Free energy of a spin-1 Heisenberg cluster of seven sites

Quantum spins a, b, c, d, e, f, g of size 1 have H = ΣJ S·S′ = a·b + b·c + b·e + b·g + 2 (a·e + c·d + e·f). With ħ and Boltzmann's constant 1, bound F = −T ln Z at T = 2.

Bounds are rounded outwards (lower ones down, upper ones up), and the gaps between them come from the printed numbers.

There are 3⁷ = 2187 states. With X = S(S + 1) = 2, the means mₙ of Hⁿ over them are m₁ = 0, m₂ = ΣJ²XX′/3 = (4×2² + 3×4×2²)/3 = 64/3 and, with one triangle, abe, m₃ = (2/3)ΣΠ(JX) − ΣJ³XX′/6 = (2/3)(16) − 112/6 = −8. Exact integer traces give the next ones as 10304/9, −13480/9, 260464/3, −19176248/81.

Adding angular momenta, b·(a + c + e + g) ≥ −5, 2 e·(a + f) ≥ −6 and 2 c·d ≥ −4, so H ≥ −15. Parallel spins give the ceiling 10.

Z/2187 is the mean over the spectrum of φ(x) = exp(−(1/2)x), whose derivatives alternate in sign. A Gauss, Radau or Lobatto rule replaces the spectrum by a few weighted nodes with the same first K moments. It fixes none, one or both of those two ends as nodes, and the others are the roots of an orthogonal polynomial. By Hermite's remainder it overestimates Z if it has a node at −15, and otherwise underestimates it.
K = 2: Radau gives (64/739) φ(−15) + (675/739) φ(64/45) ≈ 156.6 + 0.4, so F ≥ −25.494.
   Radau gives (75/91) φ(−32/15) + (16/91) φ(10) ≈ 2.395 + 0.001, so F ≤ −17.128.
K = 3: Lobatto gives 0.03840 φ(−15) + 0.8396 φ(−148/193) + 0.1220 φ(10) ≈ 69.43 + 1.23 + 0.0008, so F ≥ −23.897.
   Gauss, from the roots of 24x² + 9x − 512, gives 0.47972 φ(−4.8101) + 0.5203 φ(4.435) ≈ 5.315 + 0.057, so F ≤ −18.742.
K = 4: Radau, from the roots of 2037x² − 4203x − 36392, gives 0.0145656 φ(−15) + 0.5844 φ(−3.319) + 0.4010 φ(5.383) ≈ 26.335 + 3.072 + 0.027, so F ≥ −22.145.
   Radau, from the roots of 2967x² + 12702x − 38572, gives 0.30559 φ(−6.3337) + 0.6302 φ(2.053) + 0.06419 φ(10) ≈ 7.252 + 0.226 + 0.0004, so F ≤ −19.404.
K = 5: Lobatto, from the roots of x² + 1.8916x − 14.833, gives 0.0071844 φ(−15) + 0.40835 φ(−4.912) + 0.53456 φ(3.020) + 0.049908 φ(10) ≈ 12.99 + 4.76 + 0.12 + 0.0003, so F ≥ −21.147.
   Gauss, from the roots of x³ + 1.30723x² − 53.1765x − 19.8876, gives 0.17249 φ(−7.7988) + 0.5991 φ(−0.3716) + 0.2284 φ(6.863) ≈ 8.516 + 0.721 + 0.007, so F ≤ −19.828.
K = 6: Radau, from the roots of x³ − 1.715410x² − 46.93975x + 34.11336, gives 0.00346771 φ(−15) + 0.257323 φ(−6.42156) + 0.56393 φ(0.71584) + 0.1753 φ(7.421) ≈ 6.2698 + 6.3812 + 0.3943 + 0.0043, so F ≥ −20.519.
   Radau, from the roots of x³ + 6.310x² − 31.76x − 84.93, gives 0.10510 φ(−8.8193) + 0.50406 φ(−2.0926) + 0.3569 φ(4.602) + 0.03394 φ(10) ≈ 8.643 + 1.435 + 0.036 + 0.0002, so F ≤ −20.008.

Twenty traces took 4 s. Gaps are relative to −T ln 2187 − F, which is 4.76 at the last row's midpoint, and some odd K are skipped.
K | F ≥ | F ≤ | gap
6 | −20.519 | −20.008 | 11%
7 | −20.272 | −20.093 | 3.8%
8 | −20.177 | −20.122 | 1.2%
9 | −20.149 | −20.133 | 0.34%
10 | −20.1408 | −20.1369 | 0.082%
12 | −20.13818 | −20.13797 | 0.0044%
14 | −20.1380404 | −20.1380329 | 0.00016%
15 | −20.1380358 | −20.1380345 | 2.7×10⁻⁵%
For the lower bound at K = 6, the bond-by-bond floor −20 gives −21.295, and the floor −12.73 from a certified diagonalization gives −20.316.

The susceptibility has χT = tr M²e^(−H/T)/Z, with M = ΣSᶻ. The same rules bound that trace, on the spectrum weighted by M², and it is divided by the opposite bound on Z. The mean of M² over all states is ΣX/3 = 14/3, that of M²H is (2/9)ΣJXX′ = 80/9, and higher powers of H give 1024/9, 4400/9, 174704/27, 8430800/243. With K = 12:
T | F ≥ | F ≤ | χT ≥ | χT ≤
8 | −62.859 | −62.858 | 3.676 | 3.677
4 | −33.375 | −33.374 | 2.935 | 2.936
2 | −20.139 | −20.137 | 2.036 | 2.038
1 | −15.16 | −15.10 | 1.23 | 1.42
1/2 | −14.33 | −13.37 | 0.11 | 9.79